The spin population of C2 in [NH₂CHCHNH₂]⁺ from energy bounds alone

C₂H₆N₂⁺ is the planar all-trans zigzag NH₂–CH–CH–NH₂, numbered 1 to 4 in that order. Its chain bonds lie in the yz plane at ±30° to +y, with the even atoms towards +z, and all its angles are 120°. Its bonds, and their symmetric copies, are N1–C2 = 1.34, C2–C3 = 1.41, N–H = 1.01 and C–H = 1.09 Å. Ĥ is the Coulomb Hamiltonian of 5 π electrons (26 more are frozen) in 4 orbitals: π₁² π₂² π₃¹ of Hartree–Fock (ROHF) in cc-pVDZ, and the virtual π combination closest to the STO-3G space. Its rounded integrals define a finite-basis problem, not the continuum one. Energies are in mEh, with totals counted from E(ROHF) = −187.898 Eh. The spin-averaged Fock levels are π₁ −740 (29% each on N1 and N4), π₂ −670 (42% each on N1 and N4), π₃ −319 (29% each on C2 and C3) and π₄ 95 (42% each on C2 and C3). Percentages are uncertified weights of orbitals on atoms and, below, of vectors in excitations i → a of the ROHF determinant (only the largest are listed).

ψ is the lowest of 10 ²Au states (in C₂h), and A is the spin population of C2, n↑ − n↓ on that atom for the largest S_z, averaged over its C₂h images. Operators are projected on these states. Atomic orbitals are the valence STO-3G functions, projected on the active orbitals and Löwdin-orthogonalized. Enclose ⟨A⟩ in ψ from the concavity of the lowest energy of Ĥ + λA, using a sharp floor under the second level and these trial states, found anew at each λ in fixed orbitals: Ritz vectors in the Hartree–Fock determinant's Krylov spaces. Bounds are rounded outwards. Widths are taken from the printed bounds; other table entries, intermediate steps and diagnostics use unrounded values.

As exceptions, the worked example's bounds on ⟨A⟩, its δ, each λ* and ratios quoted in the text come from the printed numbers. The Ritz bound U is rounded up, and Temple's L down.

The ROHF value is 0.294. A's spectrum lies between A₋ = −0.5 and A₊ = 1. With ψ as a trial state, the lowest ²Au level of Ĥ + λ(A − 0.29) obeys E₀(λ) ≤ E₀(0) + λ(⟨A⟩ − 0.29). So ⟨A⟩ is enclosed by a Ritz bound U ≥ E₀(0) and Temple's L = E − σ²/(β − E) ≤ E₀(±λ), where E and σ are a trial state's mean energy and spread. β is the second level (at λ = 0, 86% π₁ → π₃) rounded down, and is proved by an untimed Cholesky factorization after lifting the lowest state. λ is in mEh.

Krylov 2 (2 functions) has U = −14.47. At λ = 100, L = −17.546 − 41.310²/(235 + 17.546) ≈ −24.31, so ⟨A⟩ ≥ 0.29 + (−24.31 + 14.47)/100 ≈ 0.19. At λ = −100, L = −14.433 − 23.963²/(239 + 14.433) ≈ −16.70, so ⟨A⟩ ≤ 0.29 + (−14.47 + 16.70)/100 ≈ 0.32.
λ | E | σ | β | L | ⟨A⟩
−500 | −47.66 | 114 | 276 | −87.88 | ≤ 0.44
−200 | −17.31 | 41.5 | 248 | −23.81 | ≤ 0.34
−100 | −14.43 | 24.0 | 239 | −16.70 | ≤ 0.32
−50 | −14.10 | 20.8 | 236 | −15.83 | ≤ 0.32
−20 | −14.24 | 21.9 | 235 | −16.16 | ≤ 0.38
0 | −14.48 | 23.7 | 234 | −16.75 | –
20 | −14.83 | 26.3 | 234 | −17.62 | ≥ 0.13
50 | −15.60 | 31.3 | 234 | −19.52 | ≥ 0.18
100 | −17.55 | 41.3 | 235 | −24.31 | ≥ 0.19
200 | −24.25 | 65.2 | 241 | −40.30 | ≥ 0.16
500 | −72.62 | 138 | 274 | −127.97 | ≥ 0.06

Summed over excited states, the uncertified curvature −E₀″(0) is χ = 2×0.289²/250 (86% π₁ → π₃) + 2×0.0733²/573 (66% π₂ → π₄) + … ≈ 0.000690. If the uncertainty δ = U − L(0) = 2.28 and χ stayed constant, ±λ would give a width of 2δ/λ + χλ, which is least, 0.11, at λ* = √(4.56/0.000690) ≈ 81. Of the actual 0.13, rounding aside, about 57% comes from curvature, 24% from the errors of L and the rest from the error of U. Upper bounds E cannot replace L: doing so at λ = ±50 would claim [0.267, 0.282], and miss the true 0.253.

For each trial space, trying round λ in a range set by λ*, the excitation gap and A's spread, and with the width in units of 0.0404, the distance from ROHF's 0.2939 to the uncertified true 0.2535:
trial | dimension | ms each | δ | λ* | best λ tried | lower | upper | width
ROHF | 1 | <0.1 | 62 | 420 | ±500 | −0.01 | 0.51 | 13
Krylov 2 | 2 | 0.2 | 2.3 | 81 | ±100 | 0.19 | 0.32 | 3.2
Krylov 4 | 4 | 0.5 | 0.13 | 19 | ±20 | 0.238 | 0.266 | 0.69

From Krylov 2 to Krylov 4, δ shrinks 18-fold and the width 4.6-fold. The ROHF value, 0.2939, is first excluded by Krylov 4, and that proves that correlation in this space lowers ⟨A⟩ by 0.027 to 0.056. ⟨A⟩ is positive, as Krylov 2 is the first to prove. Of the uncertified shift, −0.0404, changes of spin occupation (chiefly π₁ +0.007, π₃ −0.015 and π₄ +0.007) supply 0.0001. The other −0.0405 is off-diagonal, A_pq times the spin density matrix, with its largest terms from π₁–π₃ (2×0.246×(−0.0529) ≈ −0.026) and π₂–π₄ (2×0.182×(−0.0400) ≈ −0.015).

Varying N1–C2, with new orbitals but λ kept near its best value above, Krylov 4 gives:
N1–C2 | ROHF value | β − U | δ | λ | lower | upper
1.20 Å | 0.285 | 320 | 0.056 | ±10 | 0.240 | 0.258
1.34 Å | 0.294 | 250 | 0.13 | ±20 | 0.238 | 0.266
1.50 Å | 0.306 | 190 | 0.33 | ±20 | 0.228 | 0.280
1.60 Å | 0.318 | 160 | 0.57 | ±50 | 0.219 | 0.297